Ground-state bootstrap of two planar rotors with ferromagnetic coupling

The angles φⱼ have period 2π, and nⱼ = −i ∂/∂φⱼ has no cut-off. H = n₁² + n₂² + V, with
  V = cos φ₂ − 3 cos(φ₁ − φ₂).
Bound the ground energy E₀ on both sides.

Bounds, including derived ones, are rounded outwards (lower ones down, upper ones up). Gaps and growth factors come from the printed numbers, and keep two significant digits.

The ground state is invariant under (φ₁, φ₂) → (−φ₁, −φ₂). For an angle θ, write i[H, θ] = 2κm with [θ, m] = i, and V′ = i[m, V]. The stationarity of m sin tθ is the recursion 2κt⟨m cos tθ m⟩ = ⟨V′ sin tθ⟩ − ½κt³⟨cos tθ⟩. For instance, at t = 1:
  θ = φ₁ − φ₂: κ = 2, m = 0.5n₁ − 0.5n₂, V′ = 0.5 sin φ₂ + 3 sin(φ₁ − φ₂)
    ⟨m cos θ m⟩ = (6 − ⟨cos φ₁⟩ − 4⟨cos(φ₁ − φ₂)⟩ + ⟨cos(φ₁ − 2φ₂)⟩ − 6⟨cos(2φ₁ − 2φ₂)⟩)/16
  θ = φ₂: κ = 1, m = n₂, V′ = −sin φ₂ − 3 sin(φ₁ − φ₂)
    ⟨m cos θ m⟩ = −0.25 + 0.75⟨cos φ₁⟩ − 0.25⟨cos φ₂⟩ + 0.25⟨cos 2φ₂⟩ − 0.75⟨cos(φ₁ − 2φ₂)⟩

For a real periodic F, H is the local energy ε = (H exp F)/exp F plus a positive form in the operators ∂ⱼ − ∂ⱼF. Take
  F = −0.4 cos φ₂ + 0.7 cos(φ₁ − φ₂)
  ∂₁F = −0.7 sin(φ₁ − φ₂)
  ∂₂F = 0.4 sin φ₂ + 0.7 sin(φ₁ − φ₂)
  ε = −0.57 + 0.28 cos φ₁ + 0.6 cos φ₂ − 1.6 cos(φ₁ − φ₂) + 0.08 cos 2φ₂ − 0.28 cos(φ₁ − 2φ₂) + 0.49 cos(2φ₁ − 2φ₂)
A sum of squares proves ε ≥ −2.42, so E₀ ≥ −2.42. With more harmonics,
  F = −0.26 cos φ₁ − 0.66 cos φ₂ + 0.79 cos(φ₁ − φ₂) − 0.03 cos 2φ₂ + 0.02 cos(φ₁ − 2φ₂) − 0.03 cos(2φ₁ − 2φ₂)
  ε = −0.8821 + 0.2674 cos φ₁ + 0.4584 cos φ₂ + 0.0302 cos 2φ₁ + 0.0474 cos(φ₁ + φ₂) − 1.2988 cos(φ₁ − φ₂) + 0.103 cos 2φ₂ − 0.245 cos(2φ₁ − φ₂) − 0.437 cos(φ₁ − 2φ₂) + 0.0396 cos 3φ₂ + 0.3789 cos(2φ₁ − 2φ₂) − 0.0738 cos(φ₁ − 3φ₂) + 0.0018 cos 4φ₂ + 0.0156 cos(3φ₁ − 2φ₂) + 0.087 cos(2φ₁ − 3φ₂) − 0.0024 cos(φ₁ − 4φ₂) − 0.0948 cos(3φ₁ − 3φ₂) + 0.0046 cos(2φ₁ − 4φ₂) − 0.0036 cos(3φ₁ − 4φ₂) + 0.0036 cos(4φ₁ − 4φ₂)
Now ε ≥ −2.08, so E₀ ≥ −2.08.

At level L, an operator O combines products of up to L of V's exponentials, and of up to L − 1 with one nⱼ. Every state has ⟨O†O⟩ ≥ 0, and the ground state is stationary and has ⟨O†[H, O]⟩ ≥ 0 too. The least and greatest ⟨H⟩ that they allow bound E₀, by exactly checked semidefinite duals. The gap is from the lower bound to the best trial energy, relative to the energy gained from V, −E₀ ≈ 1.90.

L | operators | lower, from ⟨O†O⟩ alone | lower | upper | gap | seconds
1 | 7 | −2.18 | −2.11 | none | 0.11 | 0.05
2 | 23 | −1.929 | −1.908 | −1.21 | 0.0056 | 0.1
3 | 51 | −1.9049 | −1.89768 | −1.77 | 1.2×10⁻⁴ | 0.8
4 | 91 | −1.9001 | −1.8974563 | −1.840 | 1.6×10⁻⁶ | 6

Trial states give E₀ ≤ −1.61 (a product state) and E₀ ≤ −1.8974533 (all |nⱼ| ≤ 15). With constraints left out at level 3:

restriction | lower | distance from the best trial energy grows by
no exponential multiplies an nⱼ | −1.923 | ×110
only multiples of one term's angle | −1.9023 | ×21
⟨O†[H, O]⟩ ≥ 0 only at level 2, stationarity kept | −1.9003 | ×13
no product of three exponentials | −1.8985 | ×4.6
no new operator uses φ₂ | −1.9031 | ×25

The constraints bound other means too. The last two columns are uncertified.

mean of | certified at level 3, with ⟨H⟩ ≤ the trial energy | an optimum of ⟨O†O⟩ ≥ 0 at level 1 | product state
cos(φ₁ − φ₂) | [0.7105, 0.7138] | 0.72 | 0.62
cos φ₂ | [−0.6943, −0.6876] | −0.71 | −0.80
n₁² | [0.4143, 0.4221] | 0.32 | 0.47
n₁n₂ | [−0.2760, −0.2716] | −0.20 | 0 within 10⁻⁴
n₂² | [0.5085, 0.5153] | 0.38 | 0.57

O = −sin φ₂ + 0.4 sin(φ₁ − φ₂) has zero mean, ⟨O[H, O]⟩ ≤ 0.42 and ⟨O²⟩ ≥ 0.333, so E₁ − E₀ ≤ 1.262 (diagonalization gives 0.835). Second-order perturbation theory gives −2.750, which is provably too low. The harmonic approximation min V + ½Σω, with min V ≈ −4 and ω ≈ 0.96, 3.62, gives −1.71, which is provably too high.